The total spin of the ground state of a Heisenberg magnet on an open chain of seven sites

Site i has spin sᵢ and spin vector Sᵢ (ħ = 1). How large can the total spin of a ground state be, and how much does a larger spin cost?
  (a) H = 2S₁·S₂ + S₂·S₃ + 2S₃·S₄ + 2S₄·S₅ + S₅·S₆ + 2S₆·S₇, with all spins 1/2
  (b) H = S₁·S₂ + S₂·S₃ + S₃·S₄ + S₄·S₅ + S₅·S₆ + S₆·S₇, with spin 1/2 on sites 1, 2, 6 and 7; 1 on sites 3, 4 and 5

Bounds are rounded outwards (lower ones down, upper ones up). Percentages come from the rounded numbers as printed.

(a) First take a + 2b − 2c − d, where a = (1,2)(3,4)(5,6), b = (1,2)(4,5)(6,7), c = (1,2)(3,4)(6,7), d = (2,3)(4,5)(6,7) are products of singlets (↑↓ − ↓↑)/√2, with the free spin up. Between two of them, Sᵢ·Sⱼ is −3/4 or 3/4 times the overlap if their bonds link i to j in an odd or even number of steps, and otherwise 0. So
  ⟨a|H|a⟩ = (3/4)(−2 − 2 − 1) = −15/4
  ⟨a|b⟩ = 1/4, ⟨a|H|b⟩ = (3/16)(−2 − 2 − 2 − 1 − 2) = −27/16
  ⟨a|c⟩ = −1/2, ⟨a|H|c⟩ = (−3/8)(−2 − 2 − 1 − 2) = 21/8
  ⟨a|d⟩ = −1/8, ⟨a|H|d⟩ = (−3/32)(−2 − 1 − 2 − 2 − 1 − 2) = 15/16
  ⟨b|H|b⟩ = (3/4)(−2 − 2 − 2) = −9/2
  ⟨b|c⟩ = −1/2, ⟨b|H|c⟩ = (−3/8)(−2 − 2 − 2 − 2) = 3
  ⟨b|d⟩ = −1/2, ⟨b|H|d⟩ = (−3/8)(−2 − 1 − 2 − 2) = 21/8
  ⟨c|H|c⟩ = (3/4)(−2 − 2 − 2) = −9/2
  ⟨c|d⟩ = 1/4, ⟨c|H|d⟩ = (3/16)(−2 − 1 − 2 − 2 − 2) = −27/16
  ⟨d|H|d⟩ = (3/4)(−1 − 2 − 2) = −15/4
and ⟨H⟩ = [−15/4 + 4·(−27/16) − 4·(21/8) − 2·(15/16) + 4·(−9/2) − 8·3 − 4·(21/8) + 4·(−9/2) + 4·(−27/16) − 15/4]/[1 + 4·(1/4) − 4·(−1/2) − 2·(−1/8) + 4 − 8·(−1/2) − 4·(−1/2) + 4 + 4·(1/4) + 1] = −277/54 ≤ −5.1296.

If the spins of two groups of sites add up to p ≥ q, the scalar product of their spin vectors is at least −q(p + 1). Two groups of sites whose spins add up to p and q have, at total spin S, a scalar product of at least [S(S+1) − p(p+1) − q(q+1)]/2. When a block's field μ equals one of its allowed values of S, S(S+1)/2 − μS is least there. A multiplet of spin 3/2 or more has a member with Σᵢ Sᵢᶻ ≥ 3/2. On it, write H as the sum of the left sides in
  (6/5)[S₁·S₂ − (S₁ + S₂)ᶻ] ≥ (6/5)[(2 − 2·(3/4))/2 − 1] = −9/10
  (6/5)[S₃·S₄ − (S₃ + S₄)ᶻ] ≥ −9/10
  (6/5)[S₄·S₅ − (S₄ + S₅)ᶻ] ≥ −9/10
  (6/5)[S₆·S₇ − (S₆ + S₇)ᶻ] ≥ −9/10
  (4/5)[S₂·(S₁ + S₃) − (3/2)(S₁ + S₂ + S₃)ᶻ] ≥ (4/5)[(15/4 − 3/4 − 2)/2 − 9/4] = −7/5
  (1/5)S₃·(S₂ + S₄) ≥ −(1/5)·(1/2)·2 = −1/5
  (3/5)S₄·(S₃ + S₅) ≥ −(3/5)·(1/2)·2 = −3/5
  (1/5)S₅·(S₄ + S₆) ≥ −1/5
  (4/5)[S₆·(S₅ + S₇) − (3/2)(S₅ + S₆ + S₇)ᶻ] ≥ −7/5
  (12/5)Σᵢ Sᵢᶻ ≥ 18/5
The shared terms add up: 6/5 + 4/5 = 2 for S₁·S₂, S₆·S₇; −6/5 − (4/5)·(3/2) + 12/5 = 0 for S₁ᶻ, S₂ᶻ, S₃ᶻ, S₅ᶻ, S₆ᶻ, S₇ᶻ; 6/5 + 1/5 + 3/5 = 2 for S₃·S₄; −6/5 − 6/5 + 12/5 = 0 for S₄ᶻ; 6/5 + 3/5 + 1/5 = 2 for S₄·S₅; 4/5 + 1/5 = 1 for S₂·S₃; 1/5 + 4/5 = 1 for S₅·S₆. So its energy is at least −19/5 = −3.8.

Every ground state therefore has spin 1/2, and reaching spin 3/2 costs at least −19/5 + 277/54 = 359/270 ≥ 1.3296. Numerically (uncertified) the two energies are −5.155 and −3.080, so that is 64% of the true cost.

(b) First take the state with
  S₃ + S₅ + S₇ (spin 5/2) and S₂ + S₄ + S₆ (spin 2) coupled to spin 1/2 up, with scalar product −7 and ⟨S₂ᶻ⟩ = ⟨S₆ᶻ⟩ = −1/6, ⟨S₃ᶻ⟩ = ⟨S₅ᶻ⟩ = 7/15, ⟨S₄ᶻ⟩ = −1/3, ⟨S₇ᶻ⟩ = 7/30
  S₁ᶻ = 1/2
In a group of sites at its largest spin p, Sᵢ acts as sᵢ/p times the group's spin, and an inner bond gives sᵢsⱼ. The moments follow from a rule: if spins p and q are coupled to total spin S with Sᶻ = S, the first has the mean z component [S(S+1) + p(p+1) − q(q+1)]/(2S + 2). A bond between separate factors of the state gives ⟨Sᵢᶻ⟩⟨Sⱼᶻ⟩. This gives ⟨H⟩ = (1/2)·(−1/6) − 7/10 − 7/5 − 7/5 − 7/10 − 7/20 = −139/30 ≤ −4.6333.

A multiplet of spin 3 or more has a member with Σᵢ Sᵢᶻ ≥ 3. On it, write H as the sum of the left sides in
  (3/2)(−S₁ᶻ) ≥ −3/4
  (3/2)(−S₇ᶻ) ≥ −3/4
  S₁·S₂ − (S₁ + S₂)ᶻ ≥ (2 − 2·(3/4))/2 − 1 = −3/4
  (1/2)[S₂·S₃ − (3/2)(S₂ + S₃)ᶻ] ≥ (1/2)[(15/4 − 3/4 − 2)/2 − 9/4] = −7/8
  (1/2)[S₅·S₆ − (3/2)(S₅ + S₆)ᶻ] ≥ (1/2)[(15/4 − 2 − 3/4)/2 − 9/4] = −7/8
  S₆·S₇ − (S₆ + S₇)ᶻ ≥ −3/4
  (1/2)[S₃·(S₂ + S₄) − (3/2)(S₂ + S₃ + S₄)ᶻ] ≥ (1/2)[(15/4 − 2 − 15/4)/2 − 9/4] = −13/8
  (1/2)[S₄·(S₃ + S₅) − 2(S₃ + S₄ + S₅)ᶻ] ≥ (1/2)[(6 − 2 − 6)/2 − 4] = −5/2
  (1/2)[S₅·(S₄ + S₆) − (3/2)(S₄ + S₅ + S₆)ᶻ] ≥ −13/8
  (5/2)Σᵢ Sᵢᶻ ≥ 15/2
Here −3/2 − 1 + 5/2 = 0 for S₁ᶻ, S₇ᶻ; −1 − (1/2)·(3/2) − (1/2)·(3/2) + 5/2 = 0 for S₂ᶻ; 1/2 + 1/2 = 1 for S₂·S₃, S₅·S₆, S₃·S₄, S₄·S₅; −(1/2)·(3/2) − (1/2)·(3/2) − (1/2)·2 + 5/2 = 0 for S₃ᶻ; −(1/2)·(3/2) − (1/2)·2 − (1/2)·(3/2) + 5/2 = 0 for S₅ᶻ, S₄ᶻ; −(1/2)·(3/2) − 1 − (1/2)·(3/2) + 5/2 = 0 for S₆ᶻ. So its energy is at least −3.

Every ground state therefore has spin at most 2, and reaching spin 3 costs at least −3 + 139/30 = 49/30 ≥ 1.6333. Numerically the two energies are −5.301 and −2.252, so that is 54% of the true cost.